Moment hierarchy for a compass-type model on a bond-depleted checkerboard lattice, K = (0.4, 1)

Spins 1/2 with Pauli matrices σ = (X, Y, Z) sit on an infinite checkerboard lattice with 1/3 of its bonds removed. Its 2D cell has two sites (A1, A2), and A1(0,1) is A1 shifted by (0,1) cells. Each cell's four bonds form two symmetry classes:
class 1, K₁ = 0.4: x-bonds A1–A1(0,1), A2–A2(1,0) (making chains)
class 2, K₂ = 1: y-bond A1–A2(1,−1); z-bond A1–A2 (making chains)
H = Σ K σᵞᵢσᵞⱼ counts each bond once. Here γ is the bond's own axis. Bound the ground-state energy per site, e.

Bounds and proved ranges are rounded outwards (lower ends down, upper ends up), and a tiny safety margin can shift even round values. Gaps and percentages come from the printed numbers.

Let k₁, k₂ be the means of ⟨σᵞσᵞ⟩ over each class. Then e = 0.4 k₁ + k₂. A symmetry that permutes the bonds' axes permutes X, Y and Z with them, by a rotation that includes time reversal if the permutation is odd. Squares give a first bound. Products are symmetrized, so that anticommuting strings cancel, and a string outside H is bounded by ±1.
Call A1 site 0 and A1(0,1), A1(0,−1), A2(1,−1), A2 sites 1 to 4, with T₁ = X₀X₁+X₀X₂ and T₂ = Y₀Y₃+Z₀Z₄. For V = 1.6 + 0.4 T₁ + T₂,
  0 ≤ V² = 2.56 + 1.28 T₁ + 3.2 T₂ + 0.16 T₁² + 0.8 T₁T₂ + T₂².
On average T₁ = 2k₁, T₂ = 2k₂, T₁² ≤ 4, T₁T₂ = 0 and T₂² = 2, so 2.56 k₁ + 6.4 k₂ ≥ −5.2.
Multiplying by 0.15625 gives e ≥ −0.8125.

Any state bounds e from above. These repeat a unit along the given cell vectors, perhaps with commuting or disjoint gates on top, so that interval arithmetic can evaluate them on the infinite lattice.
optimized unit | repeated by | e ≤
two unentangled spins | (1,0) (0,1) | −0.5 + 10⁻⁶
two spins with 4 commuting gates exp(−iθSᶻSᶻ), one a bond, in local axes | (1,0) (0,1) | −0.6547
one 16-site cluster | (3,−2) (1,2) | −0.6335
one 16-site cluster joined by three 4-site gates | (3,−2) (1,2) | −0.6847

The matrix ⟨P†Q⟩ over any list of operators is positive semidefinite in every state. A ground state averaged over symmetries keeps its energy, so entries can be equated under translations and 4 point operations, and many vanish or coincide by spin symmetries and time reversal. Optimizing over the remaining entries, or moments, is a semidefinite program, whose dual certificate is verified in interval arithmetic. The list is centred on A1, with 1 included, and reach is the sum of an operator's sites' distances from the centre, in bonds. For example, with A1, A1(0,1), A2(1,−1), A2 as sites 0 to 3, the matrix's real part includes
P \ Q | X₀ | X₁ | iY₀Z₃ | iZ₀Y₂
X₀ | 1 | k₁ | −k₂ | k₂
X₁ | k₁ | 1 | 0 | 0
iY₀Z₃ | −k₂ | 0 | 1 | 0
iZ₀Y₂ | k₂ | 0 | 0 | 1

rung | operators added (how many) | moments | e ≥ | relative gap to −0.6847 | uncertified k₁, k₂ | seconds
1 | X, Y, Z to reach 1 (15); H's own bond strings to reach 1 (4) | 3 | −0.8125 | 19% | −0.49, −0.62 | <0.1
2 | X, Y, Z to reach 8 (729); H's own bond strings to reach 11 (224) | 596 | −0.8125 | 19% | −0.49, −0.62 | 2
3 | other Pauli strings on bonds to reach 15 (3392) | 645 | −0.7676 | 12% | −0.32, −0.64 | 3
4 | products of spins two steps apart to reach 4 (558) | 914 | −0.7676 | 12% | −0.32, −0.64 | 3
5 | three-spin products to reach 5 (864) | 1314 | −0.7315 | 6.8% | −0.39, −0.58 | 7
6 | H's own bond strings to reach 13 (316); products of spins two steps apart to reach 10 (4068); three-spin products to reach 8 (2754) | 2812 | −0.7305 | 6.7% | −0.39, −0.57 | 46
Three-spin products live on connected triples.

Starting from rung 5's −0.7315, each group of operators is either dropped or extended by one shell, and the extensions' gains were used to choose rung 6:
operators | e ≥ if dropped | next reach (how many) | moments | e ≥ if extended
X, Y, Z | −0.7340 | not run | – | –
H's own bond strings | −0.7342 | 13 (316) | 1612 | −0.7314
other Pauli strings on bonds | −0.7342 | not run | – | –
products of spins two steps apart | −0.7346 | 6 (1368) | 1414 | −0.7311
three-spin products | −0.7676 | 6 (1728) | 1831 | −0.7311
Dropping three-spin products costs most, 0.0361 or 77% of that rung's gap. Adding other Pauli strings on bonds gained 0.0449 at first, but only 0.0027 of that is lost by dropping them now.

Rung 6 raises the −0.8125 worked out above to −0.7305, with a separate certificate that isn't printed. So −0.7305 ≤ e ≤ −0.6847, which is 0.1847 to 0.2305 below the unentangled state's −0.5. Diagonalizing 16 sites with periods (2,2) (2,−2) gives an uncertified −0.7615, which the lower bound rules out for the infinite lattice. Minimizing and maximizing a mean under rung 5 and e ≤ −0.6847 bounds it too.
symmetry-averaged mean | rung 6, uncertified | best trial state | proved range
k₁ | −0.389 | −0.438 | −0.704 to −0.095
k₂ | −0.575 | −0.510 | −0.647 to −0.403

At other values of K₁, rung 5 and a state with commuting gates, its repeating unit and angles chosen afresh for each row, give these bounds, beside the rung's uncertified means:
K₁ | e ≥ | e ≤ | relative gap | k₁ | k₂
−0.2 | −0.6729 | −0.6324 | 6.4% | 0.21 | −0.63
0 | −0.6499 | −0.6249 | 4.0% | 0.00 | −0.65
0.2 | −0.6729 | −0.6324 | 6.4% | −0.21 | −0.63
0.6 | −0.8309 | −0.7907 | 5.1% | −0.60 | −0.47
0.8 | −0.9691 | −0.9486 | 2.2% | −0.76 | −0.36
1.2 | −1.3084 | −1.3019 | 0.50% | −0.90 | −0.22